Error bounds on the C5–O7 spin correlation in cytosine

Cytosine, C₄H₅N₃O, is the planar ring NH–C(O)–N–C(NH₂)–CH–CH, numbered 1 to 6 in that order, with O7 on C2 and N8 on C4. The ring atoms lie on a circle in the yz plane, with z pointing from its centre to N1 and numbers increasing from +z towards +y, and outside bonds are radial (120° angles within substituents). It has N1–C2 = 1.41, C2–N3 = 1.39, N3–C4 = 1.32, C4–C5 = 1.44, C5–C6 = 1.36, C6–N1 = 1.36, C2–O7 = 1.22, C4–N8 = 1.35, N–H = 1.01 and C–H = 1.09 Å. Ĥ is the Coulomb Hamiltonian of 10 π electrons (48 more are frozen) in 8 orbitals: π₁² π₂² π₃² π₄² π₅² of Hartree–Fock (RHF) in cc-pVDZ, and the 3 virtual π combinations closest to the STO-3G space. Its rounded integrals define a finite-basis problem, not the continuum one. Energies are in mEh, with totals counted from E(RHF) = −392.645 Eh. The Fock levels are π₁ −616 (28% on N1), π₂ −534 (43% on N8), π₃ −479 (36% on O7), π₄ −377 (41% on N8), π₅ −331 (30% on C5), π₆ 193 (37% on C6), π₇ 269 (38% on C2) and π₈ 427 (23% on C4). Percentages are uncertified weights of orbitals on atoms and, below, of vectors in excitations i → a of the RHF determinant (only the largest are listed).

ψ is the lowest of 1176 ¹A′ states (in Cs), and A is the C5–O7 spin correlation, the scalar product of the π spins on the two atoms. Operators are projected on these states. Atomic orbitals are the valence STO-3G functions, projected on the active orbitals and Löwdin-orthogonalized. Enclose ⟨A⟩ in ψ from the means E, a and standard deviations σ, Δ of Ĥ, A in trial states φ: configuration interaction truncated by excitation rank. A sharp floor under the second level may be used. Bounds are rounded outwards. Widths are taken from the printed bounds; other table entries, intermediate steps and diagnostics use unrounded values.

As an exception, ratios quoted in the text come from the printed numbers. Bounds on sin θ are rounded up, and the worst-case cos θ down.

On the ¹A′ states, verified factorizations give A₋ = −0.75 ≤ A ≤ A₊ = 0.25. The determinant's Δ² = 0.190² is 15% π₅² → π₇², 8.4% π₃ π₅ → π₇ π₈ and 7.8% π₁ π₅ → π₇², and its σ² = 238² is 6.3% π₃² → π₇², 5.5% π₅² → π₇² and 5.2% π₄ π₅ → π₆ π₈. The second ¹A′ level (74% π₅ → π₆), rounded down, is β = 205. A verified Cholesky factorization of Ĥ − β plus a rank-one term proves that only ψ lies below it (this step needs the whole matrix, and is not timed below).

Write ψ = φ cos θ + χ sin θ, with χ ⊥ φ. Any admixture of levels above β adds to the spread of φ's energy, so (Temple, Eckart) tan θ ≤ σ/(β − E), which for CISD is 71.92/(205 + 57.4): at worst, sin θ = 0.2644 and cos θ = 0.9644. If B ⪰ 0 has mean b in φ, Cauchy–Schwarz gives ⟨B⟩ ≥ ⟨ψ|B|φ⟩²/b ≥ (b cos θ − Δ sin θ)²/b for a positive bracket (Weinhold). Here a = −0.014 and Δ = 0.2412. For B = A + 0.75 the bracket is 0.736×0.9644 − 0.2412×0.2644 = 0.646, so ⟨A⟩ ≥ −0.75 + 0.646²/0.736 ≈ −0.19. For B = 0.25 − A the bracket is 0.264×0.9644 − 0.2412×0.2644 = 0.191, so ⟨A⟩ ≤ 0.25 − 0.191²/0.264 ≈ 0.12.

The same steps for each trial state, with the milliseconds taken to find it, give:
φ | dimension | ms | E | σ | a | Δ | sin θ ≤ | lower | upper
RHF | 1 | <0.1 | 0.0 | 238 | −0.007 | 0.190 | 0.759 | −0.60 | A₊
CISD | 136 | 0.7 | −57.4 | 71.9 | −0.014 | 0.241 | 0.265 | −0.19 | 0.12
CISDT | 466 | 7 | −58.5 | 63.6 | −0.014 | 0.243 | 0.235 | −0.17 | 0.10
CISDTQ | 901 | 45 | −60.6 | 10.5 | −0.015 | 0.250 | 0.0396 | −0.036 | 0.006
CISDTQ5 | 1126 | 96 | −60.7 | 7.49 | −0.015 | 0.250 | 0.0282 | −0.030 | 0.000

Every interval contains the RHF value, −0.0072, so the direction of the correlation shift is not decided. The width at CISDTQ5 is 4.1 times 0.00735, the distance from RHF's −0.00721 to the uncertified true −0.01456.

Diagonalization (uncertified) gives E₀ = −60.67 and ⟨A⟩ = −0.0146, and locates the slack. For some of the trial states, the table compares the bound on sin θ that an exact E₀ would allow with the true value, and then shows what the error χ is made of and how much it changes ⟨A⟩:
φ | E − E₀ | Eckart's √((E − E₀)/(β − E₀)) | true sin θ | χ | unsigned cosine of χ and (A − a)φ | linear term, sin 2θ ⟨χ, Aφ⟩ | ⟨A⟩ − a
CISD | 3.3 | 0.12 | 0.051 | 46% quadruples | 0.037 | −0.00091 | −0.00099
CISDT | 2.2 | 0.091 | 0.037 | 88% quadruples | 0.031 | −0.00056 | −0.00058
CISDTQ | 0.043 | 0.013 | 0.0043 | 60% 5-fold excitations | 0.0084 | −1.8×10⁻⁵ | −1.8×10⁻⁵
CISDTQ5 | 0.019 | 0.0086 | 0.0026 | 97% 6-fold excitations | 0.0041 | −5.4×10⁻⁶ | −5.3×10⁻⁶

At CISDT, the bound on sin θ is 6.4 times the truth: it allows for an error only 266 above E₀, while the root-mean-square excitation is 1720. For CISDT, (A − a)φ is 91% doubles and χ mainly quadruples, and taking the two as parallel overstates the linear term 32-fold.

With CISDTQ5's sin θ ≤ 0.0282, the same quantity at some other places is bounded too:
place | range | RHF | a | Δ | lower | upper
N1–C2 | [−0.75, 0.25] | −0.058 | −0.066 | 0.252 | −0.082 | −0.052
C2–N3 | [−0.75, 0.25] | −0.072 | −0.079 | 0.307 | −0.097 | −0.061
N3–C4 | [−0.75, 0.25] | −0.178 | −0.253 | 0.369 | −0.274 | −0.232
C4–C5 | [−0.75, 0.25] | −0.058 | −0.073 | 0.314 | −0.091 | −0.055
C5–C6 | [−0.75, 0.25] | −0.252 | −0.349 | 0.382 | −0.371 | −0.326
C6–N1 | [−0.75, 0.25] | −0.087 | −0.096 | 0.276 | −0.112 | −0.079
C2–O7 | [−0.75, 0.25] | −0.216 | −0.290 | 0.366 | −0.311 | −0.268

This proves the order C5–C6 < {C2–O7, N3–C4} < {C6–N1, C2–N3, C4–C5, N1–C2} < C5–O7.